A ring of 15 squares around 1/6 of a flux quantum

· A · · · ·
B C D E F G
H ○ ○ ○ ○ I
J K L M N O

A flux f = 1/6 threads the hole ○, and the lettered unit squares are field-free, with Neumann walls. Bound the lowest eigenvalue λ₁ of the continuum magnetic Laplacian.

Bounds, including those on the difference between two levels, are rounded outwards (lower ones down, upper ones up). Gaps and that difference come from the printed bounds.

For an upper bound, let ψ have constant modulus, and let its phase change only across the strips from the hole to the outside: D, E, F, H, I, K, L, M and N of length 1; AC of length 2. They add like resistors, to Σ1/length = 19/2, so λ₁ ≤ (π/3)²/(15×19/2) ≤ 0.00770.

From below, split ψ into its means on the squares and a remainder, which costs at least π². That gives 1/λ₁ ≤ 1/a + 1/π², where a is the lowest level of the squares' graph Laplacian, with the phase π/3 on JK. Less 0.00521, that matrix has these Gaussian pivots:

square | neighbours | diagonal | pivot
A | C | 0.99479 | 0.995
B | C H | 1.99479 | 1.995
C | A B D | 2.99479 | 1.488
D | C E | 1.99479 | 1.323
E | D F | 1.99479 | 1.239
F | E G | 1.99479 | 1.188
G | F I | 1.99479 | 1.153
H | B J | 1.99479 | 1.125
I | G O | 1.99479 | 1.107
J | H K | 1.99479 | 1.090
K | J L | 1.99479 | 1.077
L | K M | 1.99479 | 1.066
M | L N | 1.99479 | 1.057
N | M O | 1.99479 | 1.049
O | I N | 1.99479 | 8.2×10⁻⁵

All 15 are positive, so a > 0.00521 and λ₁ ≥ 0.00520. On Crouzeix–Raviart triangles of diameter h:

h | edges | Liu's bound | linear Ritz | gap/Ritz | time
1 | 105 | 0.00561 | 0.00656 | 14% | 20 ms
1/2 | 390 | 0.00585 | 0.00624 | 6.3% | 30 ms
1/4 | 1500 | 0.00596 | 0.00612 | 2.6% | 70 ms
1/8 | 5880 | 0.006006 | 0.006067 | 1.0% | 0.3 s

Given Liu's bound on a higher level, Lehmann–Goerisch with quartic elements encloses two.

f | graph bound | given | λ₁ | λ₂ | strips' bound
1/12 | 0.00129 | λ₃ ≥ 0.256 | 0.001510 to 0.001511 | 0.1754 to 0.1755 | π²/5130 ≤ 0.00193
1/6 | 0.00520 | λ₃ ≥ 0.291 | 0.006036 to 0.006037 | 0.1478 to 0.1479 | 2π²/2565 ≤ 0.00770
1/4 | 0.0116 | λ₃ ≥ 0.329 | 0.01356 to 0.01357 | 0.1208 to 0.1209 | π²/570 ≤ 0.0174
1/3 | 0.0206 | λ₃ ≥ 0.37 | 0.02404 to 0.02405 | 0.09614 to 0.09615 | 8π²/2565 ≤ 0.0308
5/12 | 0.0320 | λ₃ ≥ 0.408 | 0.03733 to 0.03734 | 0.07422 to 0.07424 | 5π²/1026 ≤ 0.0481
1/2 | 0.0432 | λ₃ ≥ 0.43 | 0.05000 to 0.05001 | 0.05867 to 0.05868 | 2π²/285 ≤ 0.0693

At f = 1/2 they avoid crossing by 0.00866 to 0.00868, and the lower quartic state has these probabilities, in percent and uncertified:

   · 13.6    ·    ·    ·    ·
12.4 12.8 11.5  9.1  6.2  4.0
10.4    ○    ○    ○    ○  2.0
 8.3  5.6  2.7  0.7  0.1  0.6